Three-spin clusters in a Heisenberg magnet on a graph of seven sites and eight bonds

Site i has spin sᵢ and spin vector Sᵢ (ħ = 1). Enclose the lowest eigenvalue E₀ of
  (a) H = 6S₁·S₂ + 6S₁·S₃ + 2S₂·S₄ + S₃·S₄ + 2S₃·S₅ + S₄·S₆ + 2S₅·S₆ + 2S₆·S₇, with all spins 1/2
  (b) H = 2S₁·S₂ + S₁·S₃ + 2S₂·S₄ + S₃·S₄ + 2S₃·S₅ + S₄·S₆ + S₅·S₆ + 2S₆·S₇, with all spins 1/2
  (c) H = 2S₁·S₂ + 5S₁·S₃ + S₂·S₄ + 2S₃·S₄ + 5S₃·S₅ + S₄·S₆ + S₅·S₆ + S₆·S₇, with all spins 1/2

Bounds are rounded outwards (lower ones down, upper ones up). Percentages come from the rounded numbers as printed.

(a) Giving each term its own lowest eigenvalue, E₀ ≥ −33/2. On the doublets of three spins ½, the swaps 2Sᵢ·Sⱼ + ½ act as reflections in mirrors 60° apart. So a cluster with couplings u, v, w has the levels −(u + v + w)/4 ± R/2, with R² = u² + v² + w² − uv − uw − vw, and a quartet at (u + v + w)/4. Split H into these parts:
  5S₁·S₂ + 5S₁·S₃ has R² = 25 + 25 − 25 = 25, minimum −5
  S₁·S₂ + S₂·S₄ has R² = 1 + 1 − 1 = 1, minimum −1
  S₁·S₃ + S₃·S₅ has R² = 1, minimum −1
  S₂·S₄ + S₄·S₆ has R² = 1, minimum −1
  S₃·S₄ + S₃·S₅ has R² = 1, minimum −1
  2S₅·S₆ + 2S₆·S₇ has R² = 4 + 4 − 4 = 4, minimum −2
The shared terms add up: 5 + 1 = 6 for S₁·S₂, S₁·S₃; 1 + 1 = 2 for S₂·S₄, S₃·S₅. So E₀ ≥ −11.

For an upper bound, take a + b − c − d, where a = (1,2)(3,5)(6,7), b = (1,3)(2,4)(6,7), c = (1,2)(3,4)(5,6), d = (1,3)(2,4)(5,6) are products of singlets (↑↓ − ↓↑)/√2, with the free spin up. Between two of them, Sᵢ·Sⱼ is −3/4 or 3/4 times the overlap if their bonds link i to j in an odd or even number of steps, and otherwise 0. So
  ⟨a|H|a⟩ = (3/4)(−6 − 2 − 2) = −15/2
  ⟨a|b⟩ = 1/4, ⟨a|H|b⟩ = (3/16)(−6 − 6 − 2 − 1 − 2 − 2) = −57/16
  ⟨a|c⟩ = −1/4, ⟨a|H|c⟩ = (−3/16)(−6 − 1 − 2 − 1 − 2 − 2) = 21/8
  ⟨a|d⟩ = −1/8, ⟨a|H|d⟩ = (−3/32)(−6 − 6 − 2 − 1 − 2 − 1 − 2 − 2) = 33/16
  ⟨b|H|b⟩ = (3/4)(−6 − 2 − 2) = −15/2
  ⟨b|c⟩ = −1/4, ⟨b|H|c⟩ = (−3/16)(−6 − 6 − 2 − 1 − 2 − 2) = 57/16
  ⟨b|d⟩ = −1/2, ⟨b|H|d⟩ = (−3/8)(−6 − 2 − 2 − 2) = 9/2
  ⟨c|H|c⟩ = (3/4)(−6 − 1 − 2) = −27/4
  ⟨c|d⟩ = 1/2, ⟨c|H|d⟩ = (3/8)(−6 − 6 − 2 − 1 − 2) = −51/8
  ⟨d|H|d⟩ = (3/4)(−6 − 2 − 2) = −15/2
and ⟨H⟩ = [−15/2 + 2·(−57/16) − 2·(21/8) − 2·(33/16) − 15/2 − 2·(57/16) − 2·(9/2) − 27/4 + 2·(−51/8) − 15/2]/[1 + 2·(1/4) − 2·(−1/4) − 2·(−1/8) + 1 − 2·(−1/4) − 2·(−1/2) + 1 + 2·(1/2) + 1] = −597/62 ≤ −9.6290.

Hence −11 ≤ E₀ ≤ −9.6290, a gap of 14% of the trial energy's depth below the spectrum's mean (at 0). Numerically (uncertified) E₀ ≈ −9.9173, so the lower bound has 79% of the slack.

(b) Term by term, E₀ ≥ −9. Split H into these parts:
  2S₁·S₂ + 2S₂·S₄ has R² = 4, minimum −2
  S₁·S₃ + S₃·S₅ has R² = 1, minimum −1
  S₃·S₄ + S₃·S₅ has R² = 1, minimum −1
  S₄·S₆ + S₆·S₇ has R² = 1, minimum −1
  S₅·S₆ + S₆·S₇ has R² = 1, minimum −1
Here 1 + 1 = 2 for S₃·S₅, S₆·S₇. So E₀ ≥ −6.

For an upper bound, take −4a + 5b − 2c + 2d, where a = (1,2)(3,4)(6,7), b = (2,4)(3,5)(6,7), c = (1,4)(2,5)(6,7), d = (1,2)(3,5)(4,6). So
  ⟨a|H|a⟩ = (3/4)(−2 − 1 − 2) = −15/4
  ⟨a|b⟩ = −1/4, ⟨a|H|b⟩ = (−3/16)(−2 − 1 − 2 − 1 − 2 − 2) = 15/8
  ⟨a|c⟩ = −1/4, ⟨a|H|c⟩ = (−3/16)(−2 + 1 + 2 − 1 + 2 − 2) = 0
  ⟨a|d⟩ = −1/4, ⟨a|H|d⟩ = (−3/16)(−2 − 1 − 2 − 1 − 1 − 2) = 27/16
  ⟨b|H|b⟩ = (3/4)(−2 − 2 − 2) = −9/2
  ⟨b|c⟩ = 1/4, ⟨b|H|c⟩ = (3/16)(2 + 1 − 2 − 1 − 2 − 2) = −3/4
  ⟨b|d⟩ = 1/4, ⟨b|H|d⟩ = (3/16)(−2 − 2 − 2 − 1 − 2) = −27/16
  ⟨c|H|c⟩ = (3/4)(−2) = −3/2
  ⟨c|d⟩ = −1/8, ⟨c|H|d⟩ = (−3/32)(−2 − 1 + 2 + 1 − 2 − 1 + 1 − 2) = 3/8
  ⟨d|H|d⟩ = (3/4)(−2 − 2 − 1) = −15/4
and ⟨H⟩ = [16·(−15/4) − 40·(15/8) − 16·(27/16) + 25·(−9/2) − 20·(−3/4) + 20·(−27/16) + 4·(−3/2) − 8·(3/8) + 4·(−15/4)]/[16 − 40·(−1/4) + 16·(−1/4) − 16·(−1/4) + 25 − 20·(1/4) + 20·(1/4) + 4 − 8·(−1/8) + 4] = −5.2875.

Hence −6 ≤ E₀ ≤ −5.2875, a gap of 13% of the trial energy's depth below the spectrum's mean (at 0). Numerically E₀ ≈ −5.4221, so the lower bound has 81% of the slack.

(c) Term by term, E₀ ≥ −27/2. Split H into these parts:
  2S₁·S₂ + 2S₁·S₃ has R² = 4, minimum −2
  3S₁·S₃ + 3S₃·S₅ has R² = 9 + 9 − 9 = 9, minimum −3
  S₂·S₄ + S₄·S₆ has R² = 1, minimum −1
  2S₃·S₄ + 2S₃·S₅ has R² = 4, minimum −2
  S₅·S₆ + S₆·S₇ has R² = 1, minimum −1
Here 2 + 3 = 5 for S₁·S₃; 3 + 2 = 5 for S₃·S₅. So E₀ ≥ −9.

For an upper bound, take 5a + 4b − 2c, where a = (1,2)(3,5)(4,6), b = (1,3)(2,4)(5,6), c = (1,6)(2,5)(3,4). So
  ⟨a|H|a⟩ = (3/4)(−2 − 5 − 1) = −6
  ⟨a|b⟩ = 1/4, ⟨a|H|b⟩ = (3/16)(−2 − 5 − 1 − 2 − 5 − 1 − 1) = −51/16
  ⟨a|c⟩ = −1/4, ⟨a|H|c⟩ = (−3/16)(−2 − 5 − 1 − 2 − 5 − 1 − 1) = 51/16
  ⟨b|H|b⟩ = (3/4)(−5 − 1 − 1) = −21/4
  ⟨b|c⟩ = −1/4, ⟨b|H|c⟩ = (−3/16)(−2 − 5 − 1 − 2 − 5 − 1 − 1) = 51/16
  ⟨c|H|c⟩ = (3/4)(−2) = −3/2
and ⟨H⟩ = [25·(−6) + 40·(−51/16) − 20·(51/16) + 16·(−21/4) − 16·(51/16) + 4·(−3/2)]/[25 + 40·(1/4) − 20·(−1/4) + 16 − 16·(−1/4) + 4] = −1929/256 ≤ −7.5351.

Hence −9 ≤ E₀ ≤ −7.5351, a gap of 19% of the trial energy's depth below the spectrum's mean (at 0). Numerically E₀ ≈ −7.7586, so the lower bound has 85% of the slack.